Charge transfer with five strictly correlated electrons on 8 sites of a simple cubic lattice

A finite lattice model has five electrons, at most two per site. The sites are A (0,0,0), B (1,0,0), C (4,1,0), D (4,0,1), E (4,1,1), F (3,0,2), G (4,0,2), H (4,1,2). The Coulomb pair energy 120/r is rounded to w = 120, 85, 69, 60, 54, 49, 42, 38, 36, 33, 32, 29, 28, 27, 26 at squared distances r² = 1, 2, 3, 4, 5, 6, 8, 10, 11, 13, 14, 17, 18, 20, 21. A pair on one site has w = 360. For 0 ≤ x ≤ 1 the mean occupations are ρ = A x, B 0.2 + x, C 0.6, D 1 − x, E 0.9, F 1 − x, G 0.7, H 0.6. A plan is a mixture of configurations (lists of occupied sites) with these means, and V(x) is the least mean repulsion of any plan.

The pair energies are
    A   B   C   D   E   F   G   H
A 360 120  29  29  28  33  27  26
B     360  38  38  36  42  33  32
C         360  85 120  49  54  60
D             360 120  85 120  85
E                 360  69  85 120
F                     360 120  85
G                         360 120
H                             360

Lower bounds. For a potential u on the sites, let c be the least of repulsion minus summed u over the 504 configurations. Averaging over a plan gives V(x) ≥ c + Σ u_i ρ_i(x), a line of slope u_A + u_B − u_D − u_F. Each u below is optimal at the stated x, and a configuration that attains c is in brackets.
1. At x = 0, u = (0, 32, 198, 325, 344, 252, 329, 300) has c = 680 − 1221 = −541 (ADEFH) and Σuρ = 1422.1 − 545x, so V ≥ 881.1 − 545x.
2. At x = 1, u = (59, 319, 18, 39, 106, 0, 36, 75) has c = 910 − 878 = 32 (ABBEH) and Σuρ = 279.2 + 339x, so V ≥ 311.2 + 339x.
3. Lines 1 and 2 cross at x ≈ 0.64, where u = (0, 32, 71, 137, 183, 76, 130, 128) has c = 570 − 416 = 154 (ABCEG) and Σuρ = 594.5 − 181x, so V ≥ 748.5 − 181x.
4. Lines 1 and 3 cross at x ≈ 0.36, where u = (0, 32, 198, 289, 322, 206, 283, 258) has c = 697 − 1092 = −395 (ACDEG) and Σuρ = 1262.9 − 463x, so V ≥ 867.9 − 463x.
5. Lines 2 and 3 cross at x ≈ 0.84, where u = (0, 260, 60, 100, 152, 57, 93, 117) has c = 542 − 537 = 5 (ABCDH) and Σuρ = 517.1 + 103x, so V ≥ 522.1 + 103x.
6. Lines 1 and 4 cross at x ≈ 0.16, where u = (0, 32, 191, 293, 315, 227, 304, 268) has c = 614 − 1037 = −423 (ACEFG) and Σuρ = 1298.1 − 488x, so V ≥ 875.1 − 488x.
7. Lines 3 and 4 cross at x ≈ 0.42, where u = (0, 32, 93, 184, 217, 101, 178, 153) has c = 636 − 611 = 25 (ABDEG) and Σuρ = 758.9 − 253x, so V ≥ 783.9 − 253x.
8. Lines 3 and 5 cross at x ≈ 0.80, where u = (0, 33, 71, 130, 182, 76, 123, 128) has c = 570 − 409 = 161 (ABCEG) and Σuρ = 581.9 − 173x, so V ≥ 742.9 − 173x.
9. Lines 2 and 5 cross at x ≈ 0.89, where u = (0, 260, 60, 85, 152, 42, 78, 117) has c = 542 − 522 = 20 (ABCDH) and Σuρ = 476.6 + 133x, so V ≥ 496.6 + 133x.
10. Lines 1 and 6 cross at x ≈ 0.11, where u = (0, 32, 191, 296, 315, 230, 307, 271) has c = 716 − 1148 = −432 (ADEFG) and Σuρ = 1308 − 494x, so V ≥ 876 − 494x.
11. Lines 4 and 6 cross at x ≈ 0.29, where u = (0, 32, 198, 293, 322, 220, 297, 268) has c = 614 − 1037 = −423 (ACEFG) and Σuρ = 1296.7 − 481x, so V ≥ 873.7 − 481x.
12. Lines 3 and 7 cross at x ≈ 0.49, where u = (0, 32, 93, 174, 207, 91, 158, 143) has c = 636 − 571 = 65 (ABDEG) and Σuρ = 709.9 − 233x, so V ≥ 774.9 − 233x.
13. Lines 4 and 11 cross at x ≈ 0.32, where u = (0, 32, 198, 293, 322, 210, 287, 258) has c = 697 − 1100 = −403 (ACDEG) and Σuρ = 1273.7 − 471x, so V ≥ 870.7 − 471x.
14. Lines 3 and 12 cross at x ≈ 0.51, where u = (0, 32, 71, 139, 185, 78, 132, 130) has c = 636 − 488 = 148 (ABDEG) and Σuρ = 602.9 − 185x, so V ≥ 750.9 − 185x.

Upper bounds. At both ends, and wherever the highest line changes, a plan attains it:
x = 0: 0.4 CDEFG + 0.2 BDEFH + 0.2 DEFGH + 0.1 CDEFH + 0.1 CDFGH costs 0.4·907 + 0.2·712 + 0.2·1009 + 0.1·878 + 0.1·863 = 881.1.
Lines 1 and 10, x = 5.1/51 = 0.1: 0.4 CDEFG + 0.2 BDEFH + 0.1 ADEFH + 0.1 BDEGH + 0.1 CDFGH + 0.1 CEFGH costs 0.4·907 + 0.2·712 + 0.1·680 + 0.1·789 + 0.1·863 + 0.1·882 = 826.6.
Lines 10 and 6, x = 0.9/6 = 0.15: 0.35 CDEFG + 0.2 BDEFH + 0.15 CEFGH + 0.1 ADEFH + 0.1 BCDGH + 0.05 ADEFG + 0.05 BDEGH costs 0.35·907 + 0.2·712 + 0.15·882 + 0.1·680 + 0.1·665 + 0.05·716 + 0.05·789 = 801.9.
Lines 6 and 11, x = 1.4/7 = 0.2: 0.3 CDEFG + 0.2 ADEFH + 0.1 BCDGH + 0.1 BCEFG + 0.1 BDEFH + 0.1 BDEGH + 0.1 CEFGH costs 0.3·907 + 0.2·680 + 0.1·665 + 0.1·646 + 0.1·712 + 0.1·789 + 0.1·882 = 777.5.
Lines 11 and 13, x = 3/10 = 0.3: 0.2 ADEFH + 0.2 BCEFG + 0.2 BDEGH + 0.1 ACEFG + 0.1 BCDGH + 0.1 CDEFG + 0.1 CDEFH costs 0.2·680 + 0.2·646 + 0.2·789 + 0.1·614 + 0.1·665 + 0.1·907 + 0.1·878 = 729.4.
Lines 13 and 4, x = 2.8/8 = 0.35: 0.2 ADEFH + 0.2 BCEFG + 0.2 BDEGH + 0.15 ACEFG + 0.1 BCDGH + 0.1 CDEFH + 0.05 BCDEG costs 0.2·680 + 0.2·646 + 0.2·789 + 0.15·614 + 0.1·665 + 0.1·878 + 0.05·729 = 705.85.
Lines 4 and 7, x = 84/210 = 0.4: 0.3 ADEFH + 0.2 BCEFG + 0.1 ACEFG + 0.1 BCDEG + 0.1 BCDGH + 0.1 BCEGH + 0.1 BDEGH costs 0.3·680 + 0.2·646 + 0.1·614 + 0.1·729 + 0.1·665 + 0.1·698 + 0.1·789 = 682.7.
Lines 7 and 12, x = 9/20 = 0.45: 0.3 ADEFH + 0.2 BCEFG + 0.2 BCEGH + 0.1 ABDEG + 0.1 BCDGH + 0.05 ACEFG + 0.05 BCDEG costs 0.3·680 + 0.2·646 + 0.2·698 + 0.1·636 + 0.1·665 + 0.05·614 + 0.05·729 = 670.05.
Lines 12 and 14, x = 24/48 = 0.5: 0.3 BCEGH + 0.2 ABDEG + 0.2 ADEFH + 0.2 BCEFG + 0.1 ACDFH costs 0.3·698 + 0.2·636 + 0.2·680 + 0.2·646 + 0.1·566 = 658.4.
Lines 14 and 3, x = 2.4/4 = 0.6: 0.2 ABDEH + 0.2 BCEFG + 0.2 BCEGH + 0.1 ABDEG + 0.1 ABEGH + 0.1 ACDFH + 0.1 ACEFG costs 0.2·634 + 0.2·646 + 0.2·698 + 0.1·636 + 0.1·627 + 0.1·566 + 0.1·614 = 639.9.
Lines 3 and 8, x = 5.6/8 = 0.7: 0.2 ABCEG + 0.2 ABDEH + 0.2 ABEGH + 0.2 BCEFG + 0.1 ACDFH + 0.1 BCEGH costs 0.2·570 + 0.2·634 + 0.2·627 + 0.2·646 + 0.1·566 + 0.1·698 = 621.8.
Lines 8 and 5, x = 220.8/276 = 0.8: 0.4 ABCEG + 0.3 ABEGH + 0.1 ABDEH + 0.1 BCDFH + 0.1 BCEFH costs 0.4·570 + 0.3·627 + 0.1·634 + 0.1·599 + 0.1·651 = 604.5.
Lines 5 and 9, x = 25.5/30 = 0.85: 0.4 ABCEG + 0.25 ABEGH + 0.1 ABCDH + 0.1 BCEFH + 0.05 ABDEH + 0.05 ABEFH + 0.05 BBEGH costs 0.4·570 + 0.25·627 + 0.1·542 + 0.1·651 + 0.05·634 + 0.05·591 + 0.05·887 = 609.65.
Lines 9 and 2, x = 185.4/206 = 0.9: 0.4 ABCEG + 0.2 ABEGH + 0.1 ABCDH + 0.1 ABCEH + 0.1 ABEFH + 0.1 BBEGH costs 0.4·570 + 0.2·627 + 0.1·542 + 0.1·609 + 0.1·591 + 0.1·887 = 616.3.
x = 1: 0.4 ABCEG + 0.2 ABBEH + 0.2 ABEGH + 0.1 ABCEH + 0.1 ABCGH costs 0.4·570 + 0.2·910 + 0.2·627 + 0.1·609 + 0.1·539 = 650.2.
Mixing neighbouring plans attains it in between, so V is exact throughout. Its greatest sag below its end-to-end chord is 107.25, and relative to that the largest gap was 95% with 2 lines, 16% with 3, 12% with 4, 4.6% with 5 or 6, 1.2% with 7 or 8, 0.78% with 9 to 11 and 0.34% with 12 or 13.

At a kink two potentials are optimal, so their difference stops a combination of counts n from fluctuating:
x | slope | in every optimal plan
0.1 | −545 → −494 | 29n(AB) + 22n(C) + 7n(FG) = 36, and also n(ABC) = 1
0.15 | −494 → −488 | n(ABCE) = 2
0.2 | −488 → −481 | n(CE) − n(FG) = 0
0.3 | −481 → −471 | n(FGH) = 2
0.35 | −471 → −463 | n(DFG) = 2
0.4 | −463 → −253 | n(AB) = 1
0.45 | −253 → −233 | n(ABC) − n(G) = 1
0.5 | −233 → −185 | 22n(AB) + 9n(FH) − 4n(G) − 13n(D) = 27, and also n(CDE) = 2
0.6 | −185 → −181 | n(ABC) = 2
0.7 | −181 → −173 | n(B) − n(E) − 7n(DG) = −7, and also n(DG) = 1
0.8 | −173 → 103 | 257n(B) + 30n(A) + 19n(CH) + 11n(F) = 306, and also n(B) = 1
0.85 | 103 → 133 | n(DFG) = 1
0.9 | 133 → 339 | 101n(AB) − 4n(DE) = 198
For any bias b between −173 and 103, V(x) − bx is least at x = 0.8.